Delsarte–Yudin bounds for 19 pure states on ℂP³ with the frame potential (1 − r²)^(3/2)

N = 19 pure states of a system with 4 levels act as classical particles. Unit vectors x and y have the distance r = √(1 − |⟨x,y⟩|²). The energy E sums (1 − r²)^(3/2) over all 171 pairs, and E₀ is its minimum. Particles may coincide.

Bounds are rounded outwards (lower ones down, upper ones up). Gaps and the slack on the trial come from the printed bounds.

With t = |⟨x,y⟩|², a pair has f(t) = t^(3/2). The zonal polynomials of ℂP³ are P₁ = (4t − 1)/3, P₂ = (15t² − 10t + 1)/6, P₃ = (56t³ − 63t² + 18t − 1)/10, P₄ = (210t⁴ − 336t³ + 168t² − 28t + 1)/15, P₅ = (792t⁵ − 1650t⁴ + 1200t³ − 360t² + 40t − 1)/21, … By the addition theorem, each structure factor S_k = 1 + (2/19) Σ_pairs P_k(t) is a sum of squares. For h = Σ c_k P_k,
E = 180.5 c₀ − 9.5 h(1) + Σ_pairs (f − h) + 9.5 Σ_(k≥1) c_k S_k,
so E₀ ≥ 180.5 c₀ − 9.5 h(1) if h ≤ f and c₁, c₂, … ≥ 0. Numerically f = 0.152 + 0.623 P₁ + 0.269 P₂ − 0.0639 P₃ + 0.0310 P₄ − 0.0189 P₅ + 0.0129 P₆ + … The negative P₃ term rules out h = f.

Linear programs find h, and interval arithmetic proves h ≤ f. The dual optimum (uncertified) gives a particle w partners at each contact point t, and its first negative S_k shows the least degree worth trying next.
degree | t (w) with w ≥ 0.01 | f(t) | lower bound | next S_k ≤ −0.002 (k ≤ 14) | seconds
1 | 0.208 (18) | 0.095 | 16.260 | S₂ = −0.30 | 0.04
2 | 0.2 (17.8), 1 (0.19) | 0.089, 1 | 16.916 | – | 0.04

The best of 300 descents has, numerically, 19 inequivalent sites, with t from 0.067 to 0.365. Its S_k start 4.1×10⁻⁵, 0.0020, 1.6, 0.88, 0.94, 1.0. Its verified energy gives 16.916 ≤ E₀ ≤ 17.197. Random positions average 26.057, so the correlation energy (the amount that the upper bound saves) is 8.860. Relative to the correlation energy, the gap is 11% at degree 1 and 3.2% at 2.

A short certificate is exactly
h = 0.146 + 0.62 P₁ + 0.23 P₂,
with h ≤ f proved on 9 subintervals. It has h(1) = 0.996 against f(1) = 1, so E₀ ≥ 16.891. Its slack on the trial is 0.306. From unrounded values, the S_k supply 1.5% of that. The table shares out the rest, assigning the trial's pairs to the nearest local minimum of f − h.
t | P₁, P₂ | f | h | pairs | share of slack
0.205 | −0.06, −0.07 | 0.093 | 0.093 | 171 | 98.5%
1 | 1, 1 | 1.000 | 0.996 | 0 | 0%

The same h gives E₀ ≥ 0.073N² − 0.498N for every N.
N | lower | upper
17 | 12.631 | 12.743
18 | 14.688 | 14.898
19 | 16.891 | 17.197
20 | 19.240 | 19.640
21 | 21.735 | 22.227